Random isotopes in a harmonic star lattice: the zero-point energy

Atoms of mass 1 on the infinite star lattice (the 3.12.12 tiling, whose triangles are joined by link bonds) have one displacement x each. A site has 2 triangle bonds and 1 link bond. A bond costs ½K(x_i − x_j)², with K = 2 (triangle) and 1 (link). Independently, with probability 1/2, each atom has its mass multiplied by 3.
Bound the quantum ground-state energy per atom, e, with ħ = 1.

Bounds and ranges, including those in percent, are rounded outwards (lower ends down, upper ends up). Gaps and other percentages come from the printed bounds.

Let ξ = 1 or 1/3 be the factor on an atom's inverse mass, so that ξ_k = ⟨ξᵏ⟩ = 2/3, 5/9, 14/27, 41/81, 122/243. With D the force-constant matrix in mass-weighted coordinates, e = ½ tr √D per atom. This is 1.03076 to 1.03081 if every ξ = 1, and 0.59511 to 0.59514 if every ξ = 1/3. It is jointly concave in the ξ's and, as a trace norm, jointly convex in their square roots. By Jensen's inequality, the uniform crystal with ξ = 2/3 gives e ≤ 0.8417, and that with ξ = 0.622 ≤ ⟨√ξ⟩² gives e ≥ 0.8129. The latter is also the energy of two pure domains, up to rounding.

At most μ₀ = 1 mode per atom can have ω > 0. The moments μ_k = tr Dᵏ per atom are sums over closed walks on the atoms. Staying has the weight 5/m, and stepping along a bond −K/m. Using one atom j times brings a factor ξ_j:
μ₁ = 5ξ₁ = 10/3
μ₂ = 25ξ₂ + 9ξ₁² = 161/9
μ₃ = 125ξ₃ + 135ξ₁ξ₂ − 16ξ₁³ = 2972/27
μ₄ = 625ξ₄ + 900ξ₁ξ₃ + 483ξ₂² − 224ξ₁²ξ₂ = 58420/81
μ₅ = 3125ξ₅ + 5625ξ₁ξ₄ + 6450ξ₂ξ₃ − 800ξ₁²ξ₃ − 1120ξ₁ξ₂² − 80ξ₁³ξ₂ = 1190000/243

Now 2e sums ω over the modes, and μ_k sums ω²ᵏ. By Hölder's inequality, e ≤ ½√(μ₀μ₁) ≤ 0.9129 and e ≥ ½√(μ₁³/μ₂) ≥ 0.7194. Polynomials that are nonnegative for ω ≥ 0 and have no odd power beyond ω, summed over the modes, do better:
(ω − 1)²(ω − 2.5)²(ω² + 7ω + 14.75) = ω⁶ − 17ω⁴ + 138.1875ω² − 214.375ω + 92.1875 ≥ 0, so 428.75e ≤ 92.1875μ₀ + 138.1875μ₁ − 17μ₂ + μ₃, or e ≤ 0.8368.
ω(ω − 1.5)²(ω − 2.5)²(316ω³ + 2528ω² + 7201ω + 7680) = 316ω⁸ − 5597ω⁶ + 36387.25ω⁴ − 129135.9375ω² + 108000ω ≥ 0, so 216000e ≥ 129135.9375μ₁ − 36387.25μ₂ + 5597μ₃ − 316μ₄, or e ≥ 0.7763.

Such polynomials with n double roots need the moments up to μ_2n, and the best roots are Gauss nodes. The moments are exact, from an expansion in the fluctuations of ξ with the listed number of terms.
n | μ_2n/μ_(2n−1) | terms | e ≥ | e ≤ | gap/upper bound | seconds from n − 1 to n
2 | 6.55 | 98 | 0.7796 | 0.8367 | 6.8% | 0.002
3 | 6.95 | 378 | 0.7964 | 0.8235 | 3.3% | 0.002
4 | 7.14 | 1354 | 0.8056 | 0.8194 | 1.7% | 0.005
5 | 7.27 | 4702 | 0.8102 | 0.8182 | 0.98% | 0.01
6 | 7.35 | 16055 | 0.8118 | 0.8174 | 0.69% | 0.04
8 | 7.46 | 181290 | 0.81433 | 0.81670 | 0.29% | 0.6
10 | 7.54 | 2009955 | 0.81509 | 0.81644 | 0.17% | 9
In all, 0.81509 ≤ e ≤ 0.81644.

The random mixture lies 0.2% to 0.5% above two pure domains, so zero-point motion strictly favours demixing. At other probabilities, with n = 9 or the domains for the lower bound:
probability | μ₁ | μ₂ | e ≥ | e ≤ | excess over domains
0.1 | 14/3 | 6889/225 | 0.98753 | 0.98870 | 0.02% to 0.16%
0.25 | 25/6 | 925/36 | 0.92318 | 0.92467 | 0.1% to 0.4%
0.75 | 2.5 | 127/12 | 0.70498 | 0.70680 | 0.1% to 0.4%
0.9 | 2 | 6.44 | 0.63867 (domains) | 0.64023 | at most 0.25%